Raising a lower bound with T1 and T2 operators, a few at a time: 4 electrons in 4 orbitals of nitrosomethane with its C–N bond stretched to 3.30 Å

Nitrosomethane (CH₃NO, SMILES CN=O), with its C–N bond stretched from 1.44 to 3.30 Å. Bond lengths in Å: N–O 1.21; C–H6 1.09. We keep 4 electrons in 4 localized RHF/6-31G* orbitals, and freeze the other 20. Filled in the mean field: 1 = σ(C–H6), 2 = σ(C–N). Empty: 3 = σ*(C–N–O), 4 = σ*(C–H6).

Let a_p and b_p remove an up and a down electron from orbital p, and E_pq = a_p†a_q + b_p†b_q. Then H = Σ h_pq E_pq + ½ Σ (pq|rs) (E_pq E_rs − δ_qr E_ps) is defined by these rounded integrals, with h_pq = h_qp and (pq|rs) = (qp|rs) = (rs|pq). Any others are set to zero. That can drop small repulsion integrals, apart from their mean field, which we add to h. With that and the rounding, this H is only a model of the active space. Energies are in millihartree.
h11 = −1909, h22 = −1280, h33 = −1223, h44 = −1018, h12 = −4, h13 = −12, h14 = −85, h23 = −183, h24 = −31, h34 = −40
(11|11) = 695, (11|22) = 267, (11|33) = 326, (11|44) = 635, (22|22) = 412, (22|33) = 387, (22|44) = 261, (33|33) = 407, (33|44) = 320, (44|44) = 633
(12|12) = 15, (13|13) = 22, (14|14) = 154, (23|23) = 180, (24|24) = 11, (34|34) = 17
(11|12) = −13, (11|13) = −7, (11|14) = 7, (11|23) = 137, (11|24) = 28, (11|34) = −7, (22|12) = 13, (22|13) = 11, (22|14) = 42, (22|23) = −73, (22|24) = −8, (22|34) = 8, (33|12) = 11, (33|13) = 9, (33|14) = 66, (33|23) = −9, (33|24) = −6, (33|34) = 2, (44|12) = −14, (44|13) = −7, (44|14) = −16, (44|23) = 132, (44|24) = 25, (44|34) = −11
(12|13) = 17, (12|14) = 16, (12|23) = 3, (12|24) = 6, (12|34) = 11, (13|14) = 7, (13|23) = 4, (13|24) = 9, (13|34) = 15, (14|23) = 40, (14|24) = −11, (14|34) = −6, (23|24) = 11, (23|34) = −13, (24|34) = 11

E₀ is the lowest energy of this finite-basis H for N↑ = 2 up and N↓ = 2 down electrons. Write u_p = a_p†a_p and d_p = b_p†b_p for the occupations. ⟨H⟩ is linear in the moments, the expectation values of normal-ordered products, which make up the reduced density matrices (RDMs). As H is real, we can take the state to be real, so that a product and its adjoint have the same moment. We also average every state over exchanging up and down, so that ⟨d1⟩ = ⟨u1⟩ and so on. Minimizing ⟨H⟩ over all values of the moments that meet a chosen set of necessary conditions is a semidefinite program, and gives a lower bound (the variational 2-RDM method, or bootstrap).

The N-representability conditions that we impose are:
- Sum rules: ⟨(N↑ − 2)X⟩ = ⟨(N↓ − 2)X⟩ = 0, where X is 1, a_p†a_q or b_p†b_q.
- The square O†O has ⟨O†O⟩ ≥ 0 for every real combination O of the operators in a chosen basis, so that their moment matrix ⟨A†B⟩ is positive semidefinite. It has a block for each way of changing N↑ and N↓, up to exchanging them: a†a (with b†b and 1), a†b, aa, ba, a†a†, a†b†, a and a†. Complete blocks give the P (pair), Q (hole pair) and G (particle–hole) conditions.

For a cubic operator O, the three-body terms cancel in the anticommutator {O†, O} = O†O + OO†, which we take as its square. So ⟨{O†, O}⟩ ≥ 0 is one more condition on the same moments (Erdahl). Cubic operators in the basis get blocks of their own, with entries ⟨{A†, B}⟩. The blocks are a†aa (with b†ba) and b†aa, which if complete give the T2 condition, and aaa and baa, which give T1. As in the T2′ condition, block a†aa can also take linear operators L′ and L″, through ⟨(O + L′)†(O + L′) + (O + L″)(O + L″)†⟩ ≥ 0.

This H is small enough to diagonalize, so we do that first. To make a trial state, we take the main kets of the exact lowest state, and optimize and round their amplitudes. This trial state, which we don't normalize, gives an upper bound. In its kets, pq creates the singlet pair a_p†b_q† + a_q†b_p†, and pp creates a_p†b_p†.
ψ = 1000|11 22⟩ − 462|11 33⟩ − 89|22 44⟩ + 71|11 23⟩ + 42|33 44⟩ − 36|11 34⟩ + 20|12 34⟩ + 14|12 33⟩ + 11|14 33⟩ − 10|13 22⟩ − 10|22 33⟩ − 8|14 22⟩ − 7|12 44⟩ − 7|22 34⟩ − 7|23 44⟩ + 6|24 33⟩ − 5|11 44⟩ − 5|14 23⟩ + 4|13 44⟩
Its energy is U ≈ −4333.883, and its correlation energy, counted from its first ket, is 101. The orbitals hold 1.98, 1.64, 0.36 and 0.02 electrons. By the gap we mean U minus the lower bound, and by a gain or loss a rise or fall of the lower bound. We also use E₀ to judge our progress and decide when to stop.

We start with every linear and quadratic operator in the basis. The bound is then −4335.456.

At each step we look for single operators or small groups that would rule out the current minimizer, and shortlist them, mainly by cheap estimates that use ψ. We try each candidate by solving again, and keep the one that raises the bound most per operator. Those that we show or work through are picked afterwards: the winner, and a sample that favours large gains and violations. Choices are made before rounding, and ties or very near ties are broken arbitrarily. Gains, losses and computed bounds follow from the rounded gaps, so a very small gain or loss shows as zero. Moments, matrix entries, weights and other diagnostics are each rounded from unrounded values, so they can disagree in the last digits, or show as zero when small. Numbers are computed in floating point unless they are called proved. Proved bounds are rounded outwards, and the windows between them come from the printed numbers, as do percentages. By the minimizer we mean the optimal moments, taken near their analytic centre if they aren't unique.

The dual solution is a certificate: it writes ⟨H⟩ as the bound plus nonnegative terms, such as weighted squares. A term's slack is its value in ψ, so the slacks add up to the gap and show where the bound, or ψ, falls short. In a tight certificate, an operator's square can therefore have a large weight only if the operator nearly annihilates ψ. A certificate's split into squares isn't unique, so squares that we quote in different places can come from different splits. If a square averages to −v at the minimizer, forcing it up to zero should raise the bound by about kv²/2, where k is its stiffness. A new operator often gains more than that, since it allows other squares too. One extra solve gives the stiffness of every square: 1/k = gᵀ(∇²Φ)⁻¹g, where g is the gradient of that average with respect to the independent moments, and Φ = −μ Σ log det is the interior-point solver's barrier, summed over the blocks and scalar inequalities, at the central path's point with μ = gap/200.

Step 1. The gap is 1.573. We try 22 candidates, and show 10.
Terms with most slack, taking at most one from each block: the square of u3 + d3 + 0.88 u2 − 1.82 + … with weight 48 has 0.45; the square of b4a3 + b3a4 − 0.75 b4a4 + 0.2 b3a3 + … with weight 39 has 0.15; the square of a1†b4 + 0.34 a1†b1 + 0.22 a4†b4 − 0.12 a2†b4 + … with weight 384 has 0.14.
The off-diagonal moments that lower the minimizer's energy most, relative to ψ, are ⟨a1†b1†b4a4⟩ = −0.093 (−0.088 in ψ; coefficient 308 in ⟨H⟩, counting every term with this moment), ⟨a1†b2†b3a4⟩ = −0.028 (−0.020 in ψ; coefficient 160 in ⟨H⟩), ⟨a1†b1†b3a3⟩ = −0.027 (−0.008 in ψ; coefficient 44 in ⟨H⟩) and ⟨d3a1†a4⟩ = −0.0067 (−0.0050 in ψ; coefficient 264 in ⟨H⟩).
add | lowest eigenvector of the enlarged matrix | eigenvalue −v | eigenvector's square in ψ | k | kv²/2 | gain
b1†a3a1, b1†a4a1, b2†a3a1, b3†a2a1 | 0.8 b1†a4a1 + 0.5 b1†a3a1 − 0.4 b2†a3a1 + 0.1 b3†a2a1 | −0.0017 | 0.00025 | 240000 | 0.35 | 0.281
b1†a4a2, b2†a3a2 | b2†a3a2 − 0.08 b1†a4a2 | −0.00081 | 0.00064 | 230000 | 0.075 | 0.090
b1†a4a3, b3†a4a1 | b3†a4a1 − 0.03 b1†a4a3 | −0.00075 | 0.00067 | 200000 | 0.056 | 0.073
b1†a4a3, b3†a3a2, b3†a4a2, b4†a4a1 | 0.8 b3†a3a2 − 0.6 b4†a4a1 + 0.1 b3†a4a2 + 0.03 b1†a4a3 | −0.0015 | 0.00030 | 280000 | 0.32 | 0.332
b1a2a1, b3a3a1, b3a4a1, b4a3a2 | 0.8 b3a4a1 − 0.6 b4a3a2 − 0.1 b3a3a1 + 0.03 b1a2a1 | −0.0015 | 0.00030 | 280000 | 0.32 | 0.332
b1a2a1, b3a3a2 | b3a3a2 − 0.03 b1a2a1 | −0.00075 | 0.00067 | 200000 | 0.056 | 0.073
b1a3a1, b2a4a1 | b2a4a1 + 0.08 b1a3a1 | −0.00081 | 0.00064 | 230000 | 0.075 | 0.090
b3a3a1, b3a4a1, b4a3a2 | 0.7 b4a3a2 − 0.7 b3a4a1 + 0.1 b3a3a1 | −0.0010 | 0.00061 | 370000 | 0.19 | 0.172
b1a3a2, b1a4a2, b2a4a2 | 0.9 b1a3a2 − 0.4 b1a4a2 + 0.09 b2a4a2 | −0.0011 | 0.00041 | 250000 | 0.15 | 0.147
b1a3a2, b1a4a2, b2a4a2, b3a4a3 | 0.8 b1a3a2 − 0.5 b1a4a2 + 0.4 b2a4a2 + 0.1 b3a4a3 | −0.0017 | 0.00025 | 240000 | 0.35 | 0.281
We keep b1†a4a3, b3†a3a2, b3†a4a2 and b4†a4a1.

Step 2. The gap is 1.241. We try 28 candidates, and show 12.
(a) The minimizer has ⟨u3d4⟩ = 0.0049 (0.0035 in ψ) and ⟨a1†b2†b1a3⟩ = −0.0010 (−0.0004 in ψ; coefficient 68 in ⟨H⟩). For A = b3†b1a4 and B = a2†a4a1,
⟨{A†, A}⟩ = ⟨u3⟩ − ⟨u1u3⟩ + ⟨u1d4⟩ − ⟨u3d4⟩ = 0.00035
⟨{A†, B}⟩ = −⟨a1†b2†b1a3⟩ = 0.00100, ⟨{B†, B}⟩ = ⟨u2⟩ − ⟨u1u2⟩ + ⟨u1u4⟩ − ⟨u2u4⟩ = 0.00221
So O = A − 0.4B has ⟨{O†, O}⟩ = −0.00010, against 0.00060 in ψ.
Adding a2†a4a1 and b3†b1a4 would give the enlarged matrix the lowest eigenvalue −0.000089, whose eigenvector's square has stiffness 120000, which suggests a gain of less than 0.001. They gain 0.001.
(b) The minimizer has ⟨u3d4⟩ = 0.0049 (0.0035 in ψ) and ⟨a2†b4†b3a4⟩ = −0.0006 (0.0003 in ψ; coefficient 44 in ⟨H⟩). For A = b4†a4a3, B = b3†a3a2 and C = b1†a4a3,
⟨{A†, A}⟩ = ⟨u4⟩ + ⟨u3u4⟩ − ⟨u3d4⟩ − ⟨u4d4⟩ = 0.00002
⟨{A†, B}⟩ = ⟨a2†b4†b3a4⟩ = −0.00062, ⟨{B†, B}⟩ = ⟨u3⟩ + ⟨u2u3⟩ − ⟨u2d3⟩ − ⟨u3d3⟩ = 0.0023
⟨{A†, C}⟩ = ⟨a1†a4⟩ − ⟨d3a1†a4⟩ − ⟨d4a1†a4⟩ = −0.006, ⟨{B†, C}⟩ = ⟨a1†b2†b4a3⟩ = −0.022, ⟨{C†, C}⟩ = ⟨u1⟩ − ⟨u1d3⟩ − ⟨u1d4⟩ + ⟨u3u4⟩ = 0.81
So O = A + 0.4B + 0.02C has ⟨{O†, O}⟩ = −0.00038, against 0.00050 in ψ.
Adding b4†a4a3 would give eigenvalue −0.00081 and stiffness 86000, so we expect 0.028. It gains 0.030.
(c) The minimizer has ⟨a1†b1†b3a3⟩ = −0.029 (−0.008 in ψ; coefficient 44 in ⟨H⟩) and ⟨u3d4⟩ = 0.0049 (0.0035 in ψ). For A = b3†a4a1 and B = b1†a4a3,
⟨{A†, A}⟩ = ⟨u3⟩ + ⟨u1u4⟩ − ⟨u1d3⟩ − ⟨u3d4⟩ = −0.0001
⟨{A†, B}⟩ = −⟨a1†b1†b3a3⟩ = 0.029, ⟨{B†, B}⟩ = ⟨u1⟩ − ⟨u1d3⟩ − ⟨u1d4⟩ + ⟨u3u4⟩ = 0.81
So O = A − 0.04B has ⟨{O†, O}⟩ = −0.0011, against 0.0010 in ψ.
Adding b3†a4a1 would give eigenvalue −0.0017 and stiffness 220000, so we expect 0.32. It gains 0.332.
Gains from other candidates: b1†a3a1 → 0.013; b2†a4a1 → 0.006; b2†a3a2 → 0.045; b3†a4a3 → 0.002; b4†a3a2 → 0.002; b4†a4a2 → 0.035; b1a2a1 and b3a3a2 → 0.183; b1a4a1, b2a3a2 and b3a4a3 → 0.053; b2a4a1 and b1a4a3 → 0.020.
We keep b3†a4a1, which takes two electrons from σ(C–H6) and σ*(C–H6) and puts one into σ*(C–N–O). To see why b3†a4a1 and b3†a4a2 go together, note that (b3†a4a1)†|12 33⟩ = −(b3†a4a2)†|11 33⟩. These kets have amplitudes 14 and −462 in ψ, so they cancel in the adjoint of b3†a4a1 − 0.03 b3†a4a2. Its square averages to 0.00014 in ψ, against 0.00033 for b3†a4a1 alone. The new certificate has b3†a4a1 in the square of b3†a4a1 − 0.29 b3†a3a2 + 0.16 b4†a4a1 − 0.06 b3†a4a2 − 0.03 b1†a4a3, with weight 292, and its cross terms with b3†a4a1 supply 18 of the coefficient 44 of ⟨a1†b1†b3a3⟩ in ⟨H⟩.

Step 3. The gap is 0.909. We try 26 candidates, and show 8.
Slack in each block or other part of the certificate, leaving out any that rounds to zero: a†a 0.41, a†b 0.14, aa 0.04, ba 0.07, a†a† 0.04, a†b† 0.09, b†aa 0.12.
(a) The minimizer has ⟨a1†b2†b1a3⟩ = −0.0017 (−0.0004 in ψ; coefficient 68 in ⟨H⟩) and ⟨u1d3⟩ = 0.1770 (0.1780 in ψ). For A = b1a4a3 and B = b2a4a1,
⟨{A†, A}⟩ = 1 − ⟨u1⟩ − ⟨u3⟩ − ⟨u4⟩ + ⟨u1d3⟩ + ⟨u1d4⟩ + ⟨u3u4⟩ = 0.0005
⟨{A†, B}⟩ = ⟨a1†b2†b1a3⟩ = −0.0017, ⟨{B†, B}⟩ = 1 − ⟨u1⟩ − ⟨u2⟩ − ⟨u4⟩ + ⟨u1u4⟩ + ⟨u1d2⟩ + ⟨u2d4⟩ = 0.0016
So O = A + 0.7B has ⟨{O†, O}⟩ = −0.0011, against 0.00009 in ψ.
Adding b2a4a1 and b1a4a3 would give eigenvalue −0.00072 and stiffness 57000, so we expect 0.015. They gain 0.016, though neither helps alone.
(b) The minimizer has ⟨u3d4⟩ = 0.0051 (0.0035 in ψ) and ⟨d3a3†a4⟩ = 0.0131 (0.0140 in ψ; coefficient 8 in ⟨H⟩). For A = b3†a4a1, B = b3†a3a1, C = b3†a4a2 and D = b3†a2a1,
⟨{A†, A}⟩ = ⟨u3⟩ + ⟨u1u4⟩ − ⟨u1d3⟩ − ⟨u3d4⟩ = 0.0006
⟨{A†, B}⟩ = ⟨u1a3†a4⟩ − ⟨d3a3†a4⟩ = 0.00128, ⟨{B†, B}⟩ = ⟨u3⟩ + ⟨u1u3⟩ − ⟨u1d3⟩ − ⟨u3d3⟩ = 0.0063
⟨{A†, C}⟩ = ⟨u4a1†a2⟩ − ⟨d3a1†a2⟩ = 0.0060, ⟨{B†, C}⟩ = ⟨a1†a3†a4a2⟩ = −0.0141, ⟨{C†, C}⟩ = ⟨u3⟩ + ⟨u2u4⟩ − ⟨u2d3⟩ − ⟨u3d4⟩ = 0.18
⟨{A†, D}⟩ = ⟨u1a2†a4⟩ − ⟨d3a2†a4⟩ = 0.0013, ⟨{B†, D}⟩ = ⟨u1a2†a3⟩ − ⟨d3a2†a3⟩ = 0.058, ⟨{C†, D}⟩ = −⟨u2a1†a4⟩ + ⟨d3a1†a4⟩ = 0.001, ⟨{D†, D}⟩ = ⟨u3⟩ + ⟨u1u2⟩ − ⟨u1d3⟩ − ⟨u2d3⟩ = 0.81
So O = A − 0.8B − 0.1C + 0.06D has ⟨{O†, O}⟩ = −0.0016, against 0.0011 in ψ.
Adding b3†a2a1 and b3†a3a1 would give eigenvalue −0.0020 and stiffness 65000, so we expect 0.13. They gain 0.174, and separately they gain 0.039 and 0.074.
Gains from other candidates: b1†a3a1 → 0.042; b1†a4a1 → 0.057; b2†a2a1 → 0.056; b2†a3a2 → 0.019; b3†a2a1, b3†a3a1 and b4†a4a2 → 0.230; b4†a4a2 → 0.075.
We keep b3†a2a1 and b3†a3a1. The new certificate has b3†a2a1 in the square of b3†a3a2 − 0.71 b3†a4a1 − 0.51 b4†a4a1 − 0.023 b3†a2a1 + …, with weight 225, and its cross terms with b3†a2a1 supply 11 of the coefficient 32 of ⟨u2a1†a3⟩ in ⟨H⟩.

Step 4. The gap is 0.735. We try 24 candidates, and show 9.
Terms with most slack: the square of u2 + d2 + 0.93 u3 − 1.92 + … with weight 192 has 0.13; the square of a2†b3 − 0.84 a1†b1 − 0.63 a4†b4 − 0.48 a3†b2 + … with weight 45 has 0.10.
(a) The minimizer has ⟨a1†b2†b1a3⟩ = −0.0018 (−0.0004 in ψ; coefficient 68 in ⟨H⟩) and ⟨u4⟩ = 0.0106 (0.0101 in ψ). For A = b1a4a3 and B = b2a4a1,
⟨{A†, A}⟩ = 1 − ⟨u1⟩ − ⟨u3⟩ − ⟨u4⟩ + ⟨u1d3⟩ + ⟨u1d4⟩ + ⟨u3u4⟩ = 0.0006
⟨{A†, B}⟩ = ⟨a1†b2†b1a3⟩ = −0.0018, ⟨{B†, B}⟩ = 1 − ⟨u1⟩ − ⟨u2⟩ − ⟨u4⟩ + ⟨u1u4⟩ + ⟨u1d2⟩ + ⟨u2d4⟩ = 0.0015
So O = A + 0.8B has ⟨{O†, O}⟩ = −0.0013, against 0.00013 in ψ.
Adding b2a4a1 and b1a4a3 would give eigenvalue −0.00080 and stiffness 44000, so we expect 0.014. They gain 0.012, though neither helps alone.
(b) The minimizer has ⟨d1a2†a3⟩ = 0.0302 (0.0306 in ψ; coefficient 548 in ⟨H⟩) and ⟨a2†a3⟩ = 0.03137 (0.03114 in ψ; coefficient −732 in ⟨H⟩). For A = b2†a4a1, B = b3†a4a1, C = b3†a2a1 and D = b1†a4a3,
⟨{A†, A}⟩ = ⟨u2⟩ + ⟨u1u4⟩ − ⟨u1d2⟩ − ⟨u2d4⟩ = 0.00109
⟨{A†, B}⟩ = ⟨a2†a3⟩ − ⟨d1a2†a3⟩ − ⟨d4a2†a3⟩ = 0.00049, ⟨{B†, B}⟩ = ⟨u3⟩ + ⟨u1u4⟩ − ⟨u1d3⟩ − ⟨u3d4⟩ = 0.00049
⟨{A†, C}⟩ = −⟨a2†b2†b4a3⟩ = 0.0289, ⟨{B†, C}⟩ = ⟨u1a2†a4⟩ − ⟨d3a2†a4⟩ = 0.0022, ⟨{C†, C}⟩ = ⟨u3⟩ + ⟨u1u2⟩ − ⟨u1d3⟩ − ⟨u2d3⟩ = 0.81
⟨{A†, D}⟩ = −⟨a1†b1†b3a2⟩ = −0.001, ⟨{B†, D}⟩ = −⟨a1†b1†b3a3⟩ = 0.016, ⟨{C†, D}⟩ = 0, ⟨{D†, D}⟩ = ⟨u1⟩ − ⟨u1d3⟩ − ⟨u1d4⟩ + ⟨u3u4⟩ = 0.81
So O = A − 0.9B − 0.03C + 0.02D has ⟨{O†, O}⟩ = −0.00057, against 0.00023 in ψ.
Adding b2†a4a1 would give eigenvalue −0.00041 and stiffness 82000, so we expect 0.007. It gains 0.095.
Gains from other candidates: b1†a2a1, b1†a3a1 and b4†a4a3 → 0.115; b1†a3a1 → 0.043; b1†a4a1 → 0.036; b2†a2a1 → 0.011; b2†a4a3 → 0.006; b4†a4a2 → 0.056; b4†a4a3 → 0.041.
We keep b2†a4a1, which takes two electrons from σ(C–H6) and σ*(C–H6) and puts one into σ(C–N). Note that b2†a4a1|11 34⟩ = −b3†a2a1|11 22⟩. These kets have amplitudes −36 and 1000 in ψ, so they cancel in b2†a4a1 − 0.036 b3†a2a1. Its square averages to 0.00026 in ψ, against 0.0013 for b2†a4a1 alone. The new certificate has b2†a4a1 in the square of b3†a4a1 − 0.61 b2†a4a1 + 0.05 b4†a4a1 + 0.022 b3†a2a1 + …, with weight 529, and its cross terms with b2†a4a1 supply −642 of the coefficient −732 of ⟨a2†a3⟩ in ⟨H⟩.

Step 5. The gap is 0.640. We try 24 candidates, and show 8.
(a) The minimizer has ⟨a2†b4†b2a4⟩ = −0.0005 (−0.0001 in ψ; coefficient 22 in ⟨H⟩). For A = b2†a2a1, B = b4†a4a1, C = b3†a3a1 and D = b3†a2a1,
⟨{A†, A}⟩ = ⟨u2⟩ + ⟨u1u2⟩ − ⟨u1d2⟩ − ⟨u2d2⟩ = 0.00400
⟨{A†, B}⟩ = −⟨a2†b4†b2a4⟩ = 0.00050, ⟨{B†, B}⟩ = ⟨u4⟩ + ⟨u1u4⟩ − ⟨u1d4⟩ − ⟨u4d4⟩ = 0.0018
⟨{A†, C}⟩ = −⟨a2†b3†b2a3⟩ = −0.00404, ⟨{B†, C}⟩ = −⟨a3†b4†b3a4⟩ = −0.00165, ⟨{C†, C}⟩ = ⟨u3⟩ + ⟨u1u3⟩ − ⟨u1d3⟩ − ⟨u3d3⟩ = 0.0060
⟨{A†, D}⟩ = ⟨a2†a3⟩ − ⟨d1a2†a3⟩ − ⟨d2a2†a3⟩ = −0.0574, ⟨{B†, D}⟩ = −⟨a2†b4†b3a4⟩ = 0.0005, ⟨{C†, D}⟩ = ⟨u1a2†a3⟩ − ⟨d3a2†a3⟩ = 0.0582, ⟨{D†, D}⟩ = ⟨u3⟩ + ⟨u1u2⟩ − ⟨u1d3⟩ − ⟨u2d3⟩ = 0.808
So O = A − 0.6B − 0.5C + 0.1D has ⟨{O†, O}⟩ = −0.00068, against 0.00018 in ψ.
Adding b2†a2a1 would give eigenvalue −0.00071 and stiffness 140000, so we expect 0.035. It gains 0.050.
(b) The minimizer has ⟨a1†b4†b3a3⟩ = −0.0004 (0.0001 in ψ; coefficient 60 in ⟨H⟩). For A = b3†a4a1, B = b4†a4a3 and C = b1†a4a3,
⟨{A†, A}⟩ = ⟨u3⟩ + ⟨u1u4⟩ − ⟨u1d3⟩ − ⟨u3d4⟩ = 0.00037
⟨{A†, B}⟩ = −⟨a1†b4†b3a3⟩ = 0.00041, ⟨{B†, B}⟩ = ⟨u4⟩ + ⟨u3u4⟩ − ⟨u3d4⟩ − ⟨u4d4⟩ = 0.00037
⟨{A†, C}⟩ = −⟨a1†b1†b3a3⟩ = 0.011, ⟨{B†, C}⟩ = ⟨a1†a4⟩ − ⟨d3a1†a4⟩ − ⟨d4a1†a4⟩ = −0.006, ⟨{C†, C}⟩ = ⟨u1⟩ − ⟨u1d3⟩ − ⟨u1d4⟩ + ⟨u3u4⟩ = 0.81
So O = A − 0.9B − 0.02C has ⟨{O†, O}⟩ = −0.00040, against 0.00050 in ψ.
Adding b4†a4a3 would give eigenvalue −0.00085 and stiffness 83000, so we expect 0.030. It gains 0.033.
Gains from other candidates: b1†a2a1 and b1†a3a1 → 0.054; b1†a3a1, b1†a4a2 and b2†a2a1 → 0.136; b1†a4a1 → 0.029; b4†a3a1 → 0.027; b4†a4a2 → 0.042; b2a4a1, b3a4a1 and b1a4a3 → 0.019.
We keep b2†a2a1, which takes two electrons from σ(C–H6) and σ(C–N) and puts one into σ(C–N). Note that b2†a2a1|11 23⟩ = −b3†a2a1|11 22⟩. These kets have amplitudes 71 and 1000 in ψ, so they cancel in b2†a2a1 + 0.071 b3†a2a1. Its square averages to 0.000072 in ψ, against 0.0042 for b2†a2a1 alone. The new certificate has b2†a2a1 in the square of b2†a2a1 − 0.87 b3†a3a1 − 0.6 b3†a3a2 + 0.13 b3†a2a1 + …, with weight 55, and its cross terms with b2†a2a1 supply 96 of the coefficient 360 of ⟨a2†b3†b2a3⟩ in ⟨H⟩.

Step 6. The gap is 0.590. We try 23 candidates, and show 6.
Slack by part: a†a 0.17, a†b 0.10, aa 0.01, ba 0.02, a†a† 0.01, a†b† 0.18, b†aa 0.10.
add | eigenvector | −v | in ψ | k | kv²/2 | gain
b1†a3a2 | 0.7 b2†a4a1 − 0.5 b3†a3a1 − 0.3 b4†a4a1 − 0.3 b1†a3a2 + … | −0.00014 | 0.00018 | 680000 | 0.007 | 0.025
b1†a4a2, b2†a3a2, b4†a4a2 | 0.7 b4†a4a2 − 0.4 b3†a3a1 − 0.4 b2†a3a2 − 0.2 b3†a3a2 + … | −0.0015 | 0.00014 | 84000 | 0.095 | 0.216
b4†a2a1 | 0.8 b2†a4a1 − 0.6 b2†a2a1 − 0.2 b3†a3a2 − 0.009 b4†a2a1 + … | −0.000067 | 0.000053 | 220000 | <0.001 | 0.009
b4†a4a2 | 0.7 b4†a4a2 − 0.5 b3†a3a1 − 0.3 b3†a3a2 + 0.3 b4†a4a1 + … | −0.0010 | 0.00019 | 100000 | 0.050 | 0.085
b4†a4a3 | 0.6 b4†a4a3 + 0.6 b3†a3a2 − 0.3 b3†a4a1 − 0.3 b4†a4a1 + … | −0.00082 | 0.000076 | 85000 | 0.029 | 0.034
b1a4a2, b1a4a3 | 0.8 b1a4a3 + 0.6 b1a4a2 | −0.00035 | 0.00024 | 14000 | 0.001 | 0.002
We keep b4†a4a2, which takes two electrons from σ(C–N) and σ*(C–H6) and puts one into σ*(C–H6).

Step 7. The gap is 0.505. We try 23 candidates, and show 8.
Terms with most slack: the square of a1†a4 + b1†b4 + 0.42 u3 − 0.71 + … with weight 263 has 0.09; the square of a2†b3† + a3†b2† + 0.76 a2†b2† + 0.74 a1†b1† + … with weight 29 has 0.07.
add | eigenvector | −v | in ψ | k | kv²/2 | gain
b1†a2a1, b1†a3a1 | 0.6 b1†a2a1 + 0.5 b3†a3a2 − 0.5 b1†a3a1 + 0.2 b3†a4a1 + … | −0.0013 | 0.00009 | 37000 | 0.031 | 0.068
b1†a2a1, b2†a3a2 | 0.7 b1†a2a1 + 0.5 b2†a3a2 + 0.4 b3†a3a2 − 0.2 b4†a4a2 + … | −0.0011 | 0.00005 | 150000 | 0.091 | 0.095
b1†a4a2 | 0.6 b2†a4a1 + 0.6 b4†a4a2 − 0.5 b3†a3a1 + 0.05 b1†a4a2 + … | −0.00035 | 0.000092 | 910000 | 0.056 | 0.081
b2†a3a1 | 0.6 b3†a3a1 − 0.5 b2†a2a1 − 0.3 b2†a3a1 + 0.3 b4†a4a1 + … | −0.00049 | 0.00040 | 140000 | 0.017 | 0.032
b4†a2a1 | 0.8 b2†a4a1 − 0.4 b2†a2a1 + 0.3 b4†a4a2 − 0.011 b4†a2a1 + … | −0.000079 | 0.00014 | 250000 | 0.001 | 0.009
b4†a3a1 | 0.6 b2†a2a1 + 0.5 b4†a4a1 − 0.5 b3†a4a1 − 0.07 b4†a3a1 + … | −0.00026 | 0.00018 | 320000 | 0.011 | 0.021
b4†a4a3 | 0.7 b4†a4a3 + 0.5 b3†a3a2 + 0.4 b4†a4a2 − 0.3 b3†a4a1 + … | −0.00081 | 0.00016 | 42000 | 0.014 | 0.032
b2a4a1, b1a4a3 | 0.8 b1a4a3 + 0.6 b2a4a1 | −0.00068 | 0.000068 | 110000 | 0.025 | 0.029
We keep b1†a4a2, which takes two electrons from σ(C–N) and σ*(C–H6) and puts one into σ(C–H6).

Step 8. The gap is 0.424. We try 22 candidates, and show 9.
(a) The minimizer has ⟨a1†b3†b1a3⟩ = −0.0008 (−0.0001 in ψ; coefficient 44 in ⟨H⟩). For A = b1†a2a1 and B = b3†a3a2,
⟨{A†, A}⟩ = ⟨u1⟩ + ⟨u1u2⟩ − ⟨u1d1⟩ − ⟨u1d2⟩ = 0.00011
⟨{A†, B}⟩ = ⟨a1†b3†b1a3⟩ = −0.00079, ⟨{B†, B}⟩ = ⟨u3⟩ + ⟨u2u3⟩ − ⟨u2d3⟩ − ⟨u3d3⟩ = 0.0019
So O = A + 0.4B has ⟨{O†, O}⟩ = −0.00022, against 0.00052 in ψ.
Adding b1†a2a1 would give eigenvalue −0.00076 and stiffness 140000, so we expect 0.040. It gains 0.063.
(b) The minimizer has ⟨u3d4⟩ = 0.0047 (0.0035 in ψ). For A = b3†a4a1, B = b3†a3a2, C = b3†a4a2 and D = b2†a4a3,
⟨{A†, A}⟩ = ⟨u3⟩ + ⟨u1u4⟩ − ⟨u1d3⟩ − ⟨u3d4⟩ = 0.00035
⟨{A†, B}⟩ = ⟨a1†a4†a3a2⟩ = −0.00066, ⟨{B†, B}⟩ = ⟨u3⟩ + ⟨u2u3⟩ − ⟨u2d3⟩ − ⟨u3d3⟩ = 0.00191
⟨{A†, C}⟩ = ⟨u4a1†a2⟩ − ⟨d3a1†a2⟩ = 0.00556, ⟨{B†, C}⟩ = ⟨u2a3†a4⟩ − ⟨d3a3†a4⟩ = −0.01326, ⟨{C†, C}⟩ = ⟨u3⟩ + ⟨u2u4⟩ − ⟨u2d3⟩ − ⟨u3d4⟩ = 0.1775
⟨{A†, D}⟩ = −⟨a1†b2†b3a3⟩ = 0.01020, ⟨{B†, D}⟩ = ⟨a2†b2†b4a3⟩ = −0.0293, ⟨{C†, D}⟩ = −⟨a2†b2†b3a3⟩ = 0.3757, ⟨{D†, D}⟩ = ⟨u2⟩ − ⟨u2d3⟩ − ⟨u2d4⟩ + ⟨u3u4⟩ = 0.8088
So O = A + 0.4B − 0.3C + 0.14D has ⟨{O†, O}⟩ = −0.00018, against 0.00017 in ψ.
Adding b2†a4a3 would give eigenvalue −0.00030 and stiffness 500000, so we expect 0.023. It gains 0.072.
(c) The minimizer has ⟨u3⟩ = 0.1813 (0.1804 in ψ) and ⟨a1†b2†b1a3⟩ = −0.0011 (−0.0004 in ψ; coefficient 68 in ⟨H⟩). For A = b1a4a3 and B = b2a4a1,
⟨{A†, A}⟩ = 1 − ⟨u1⟩ − ⟨u3⟩ − ⟨u4⟩ + ⟨u1d3⟩ + ⟨u1d4⟩ + ⟨u3u4⟩ = 0.0001
⟨{A†, B}⟩ = ⟨a1†b2†b1a3⟩ = −0.0011, ⟨{B†, B}⟩ = 1 − ⟨u1⟩ − ⟨u2⟩ − ⟨u4⟩ + ⟨u1u4⟩ + ⟨u1d2⟩ + ⟨u2d4⟩ = 0.0008
So O = A + 0.7B has ⟨{O†, O}⟩ = −0.0010, against 0.00009 in ψ.
Adding b2a4a1 and b1a4a3 would give eigenvalue −0.00066 and stiffness 130000, so we expect 0.028. They gain 0.030, though neither helps alone.
Gains from other candidates: b1†a2a1 and b1†a3a1 → 0.116; b1†a2a1, b1†a3a1 and b2†a3a2 → 0.141; b2†a3a1 → 0.044; b4†a2a1 → 0.006; b4†a3a1 → 0.014; b4†a4a3 → 0.032.
We keep b2†a4a3, which takes two electrons from σ*(C–N–O) and σ*(C–H6) and puts one into σ(C–N).

Step 9. The gap is 0.352. We try 22 candidates, and show 8.
Slack by part: a†a 0.158, a†b 0.087, ba 0.016, a†b† 0.034, b†aa 0.057.
add | eigenvector | −v | in ψ | k | kv²/2 | gain
b1†a2a1 | 0.8 b1†a2a1 + 0.6 b3†a3a2 + 0.3 b2†a2a1 − 0.06 b3†a4a2 + … | −0.00091 | 0.000074 | 110000 | 0.046 | 0.064
b1†a2a1, b1†a3a1 | 0.6 b1†a2a1 + 0.6 b3†a3a2 − 0.5 b1†a3a1 + 0.09 b3†a4a1 + … | −0.0016 | 0.00005 | 56000 | 0.072 | 0.129
b1†a2a1, b1†a3a1, b2†a3a2 | 0.6 b1†a2a1 − 0.5 b1†a3a1 + 0.4 b2†a3a2 + 0.4 b3†a3a2 + … | −0.0021 | 0.00017 | 54000 | 0.12 | 0.142
b1†a4a1 | 0.6 b1†a4a1 − 0.5 b2†a4a1 + 0.5 b3†a4a1 − 0.3 b3†a3a2 + … | −0.00029 | 0.00014 | 170000 | 0.007 | 0.035
b2†a3a1 | 0.6 b3†a3a1 − 0.6 b2†a2a1 − 0.3 b3†a4a1 − 0.3 b2†a3a1 + … | −0.00044 | 0.00029 | 120000 | 0.012 | 0.026
b4†a4a3 | 0.8 b4†a4a3 + 0.5 b4†a4a2 + 0.3 b3†a3a2 − 0.2 b4†a4a1 + … | −0.0012 | 0.00006 | 52000 | 0.037 | 0.049
b4a2a1 | b4a2a1 | −0.00011 | 0.00022 | 630000 | 0.004 | 0.004
b2a4a1, b1a4a3 | 0.8 b1a4a3 + 0.6 b2a4a1 | −0.00091 | 0.000071 | 120000 | 0.050 | 0.038
We keep b1†a2a1 and b1†a3a1.

Step 10. The gap is 0.223. We try 22 candidates, and show 6.
Slack by part: a†a 0.113, a†b 0.013, ba 0.004, a†b† 0.035, b†aa 0.058.
Terms with most slack: the square of a1†a4 + b1†b4 + 0.6 u3 − 1.05 + … with weight 144 has 0.08; the square of b3†a4a1 − 0.74 b3†a3a2 − 0.41 b3†a3a1 − 0.41 b2†a4a1 + … with weight 403 has 0.031; the square of a2†b2† + 0.53 a1†b1† + 0.53 a3†b3† + 0.47 a1†b2† + … with weight 56 has 0.029.
add | eigenvector | −v | in ψ | k | kv²/2 | gain
b2†a3a1 | 0.5 b2†a2a1 − 0.4 b3†a3a1 + 0.4 b3†a4a1 + 0.4 b2†a3a1 + … | −0.00071 | 0.00017 | 130000 | 0.033 | 0.040
b2†a3a1, b2†a3a2 | 0.6 b2†a3a2 − 0.6 b1†a3a1 + 0.3 b2†a3a1 − 0.2 b3†a3a1 + … | −0.0012 | 0.00018 | 47000 | 0.034 | 0.067
b2†a3a2 | 0.7 b2†a3a2 − 0.6 b1†a3a1 − 0.2 b2†a2a1 + 0.2 b3†a4a2 + … | −0.00074 | 0.00050 | 34000 | 0.009 | 0.013
b2a2a1, b4a2a1, b3a3a1 | b4a2a1 − 0.2 b3a3a1 − 0.1 b2a2a1 | −0.00014 | 0.00025 | 110000 | 0.001 | 0.001
b3a2a1, b4a2a1, b3a3a1 | 0.7 b4a2a1 − 0.7 b3a2a1 − 0.1 b3a3a1 | −0.00017 | 0.000054 | 300000 | 0.004 | 0.004
b4a2a1, b4a4a2 | b4a2a1 + 0.03 b4a4a2 | −0.000061 | 0.000089 | 710000 | 0.001 | 0.001
We keep b2†a3a1, which takes two electrons from σ(C–H6) and σ*(C–N–O) and puts one into σ(C–N). Note that b3†a3a1|11 23⟩ = −b2†a3a1|11 33⟩. These kets have amplitudes 71 and −462 in ψ, so they cancel in b3†a3a1 − 0.15 b2†a3a1. Its square averages to 0.0020 in ψ, against 0.0062 for b3†a3a1 alone. The new certificate has b2†a3a1 in the square of b4†a4a1 + 0.94 b3†a3a1 + 0.68 b1†a2a1 − 0.59 b3†a4a1 − 0.26 b2†a3a1 + …, with weight 73, and its cross terms with b2†a3a1 supply −22 of the coefficient −52 of ⟨a2†b4†b3a3⟩ in ⟨H⟩.

Step 11. The gap is 0.183. We try 19 candidates.
As a check, we then solve for each operator not yet in block b†aa, with these gains: b1†a4a1 → 0.043; b1†a3a2 → 0.042; b2†a3a2 → 0.027; b2†a4a2 → 0.010; b3†a4a3 → 0.010; b4†a2a1 → 0.026; b4†a3a1 → 0.059; b4†a3a2 → 0.011; b4†a4a3 → 0.007.
The best of these is also the best of our candidates. We keep b4†a3a1, which takes two electrons from σ(C–H6) and σ*(C–N–O) and puts one into σ*(C–H6). Note that b4†a4a1|11 34⟩ = b4†a3a1|11 33⟩. These kets have amplitudes −36 and −462 in ψ, so they cancel in b4†a4a1 − 0.078 b4†a3a1. Its square averages to 0.00081 in ψ, against 0.0018 for b4†a4a1 alone.

Step 12. The gap is 0.124. We try 14 candidates, and show 7.
add | eigenvector | −v | in ψ | k | kv²/2 | gain
b1†a4a1 | 0.7 b1†a4a1 + 0.6 b3†a4a1 + 0.2 b1†a3a1 − 0.2 b2†a2a1 + … | −0.00033 | 0.000011 | 370000 | 0.020 | 0.030
b1†a3a2 | 0.7 b1†a3a2 − 0.6 b3†a3a2 − 0.3 b1†a2a1 + 0.2 b1†a3a1 + … | −0.00031 | 0.000018 | 310000 | 0.015 | 0.017
b2†a3a2 | 0.7 b2†a3a2 − 0.6 b1†a3a1 + 0.2 b2†a3a1 + 0.2 b1†a2a1 + … | −0.00041 | 0.00016 | 65000 | 0.005 | 0.021
b2†a3a2, b4†a2a1 | 0.7 b2†a3a2 − 0.7 b1†a3a1 − 0.2 b4†a4a2 + 0.1 b2†a3a1 + … | −0.00066 | 0.000011 | 61000 | 0.013 | 0.033
b4†a2a1 | 0.6 b1†a3a1 − 0.5 b3†a3a2 + 0.3 b1†a2a1 − 0.016 b4†a2a1 + … | −0.000074 | 0.0000056 | 2200000 | 0.006 | 0.014
b4†a3a2 | 0.7 b4†a3a2 − 0.6 b4†a4a2 − 0.2 b4†a4a1 − 0.2 b1†a3a1 + … | −0.000090 | 0.0000034 | 1100000 | 0.004 | 0.008
b4†a4a3 | 0.7 b4†a4a3 + 0.6 b3†a3a2 + 0.3 b4†a4a1 − 0.09 b3†a4a2 + … | −0.00021 | 0.000013 | 270000 | 0.006 | 0.012
We keep b1†a4a1, which takes two electrons from σ(C–H6) and σ*(C–H6) and puts one into σ(C–H6).

With 17 operators added, the bound is −4333.977 and the gap is 0.094. We stop here, because little is left to gain in this way.

To judge what completing one block would gain, we can add up kv²/2 over the negative eigenvectors that it would have at the last minimizer:
block | lowest eigenvalue | Σ kv²/2 | gain
a†aa | −0.0014 | 0.15 | 0.079
b†aa | −0.00063 | 0.026 | 0.039
aaa | 0 | 0 | 0.000
baa | −0.00063 | 0.026 | 0.039
Completing every cubic block would leave a gap of 0.015.

To see which of the first 11 choices still matter, we take each out of the final basis in turn:
operators | gain when added | loss if removed now
b1†a4a3, b3†a3a2, b3†a4a2, b4†a4a1 | 0.332 | 0.618
b3†a4a1 | 0.332 | 0.450
b3†a2a1, b3†a3a1 | 0.174 | 0.232
b2†a4a1 | 0.095 | 0.179
b2†a2a1 | 0.050 | 0.199
b4†a4a2 | 0.085 | 0.046
b1†a4a2 | 0.081 | 0.063
b2†a4a3 | 0.072 | 0.047
b1†a2a1, b1†a3a1 | 0.129 | 0.116
b2†a3a1 | 0.040 | 0.079
b4†a3a1 | 0.059 | 0.046

The sum-of-squares certificate for the conditions that we chose, rounded to rational numbers and verified in exact arithmetic, proves E₀ ≥ −4333.978. These are some of its main squares:
weight | operator | slack
332 | a2†b2† + 0.45 a3†b3† + 0.16 a1†b2† + 0.16 a2†b1† + … | 0.015
865 | b3†a4a1 − 0.38 b2†a4a1 − 0.09 b3†a4a2 + 0.08 b4†a4a2 + … | 0.009
338 | b4†a4a1 − 0.72 b3†a3a2 + 0.29 b1†a2a1 + 0.25 b1†a4a1 + … | 0.002
277 | b1†a2a1 + 0.35 b3†a3a2 + 0.28 b2†a2a1 − 0.15 b3†a3a1 + … | 0.006
181 | b3†a3a1 − 0.82 b2†a2a1 + 0.61 b3†a3a2 − 0.6 b4†a4a2 + … | 0.004
118 | b1†a3a1 − 0.82 b4†a4a2 − 0.79 b2†a4a1 − 0.21 b2†a3a1 + … | 0.002
Since b2†a4a1 takes an electron from the nearly empty σ*(C–H6), and its adjoint puts an electron into the nearly full σ(C–H6), both nearly annihilate ψ, and its square averages to only 0.0013 there.

With the trial state, we have proved −4333.978 ≤ E₀ ≤ −4333.883, a window of 0.095, or 0.094% of ψ's correlation energy. Our earlier diagonalization gave E₀ ≈ −4333.899, so the lower bound is off by 0.079 and the upper by 0.016.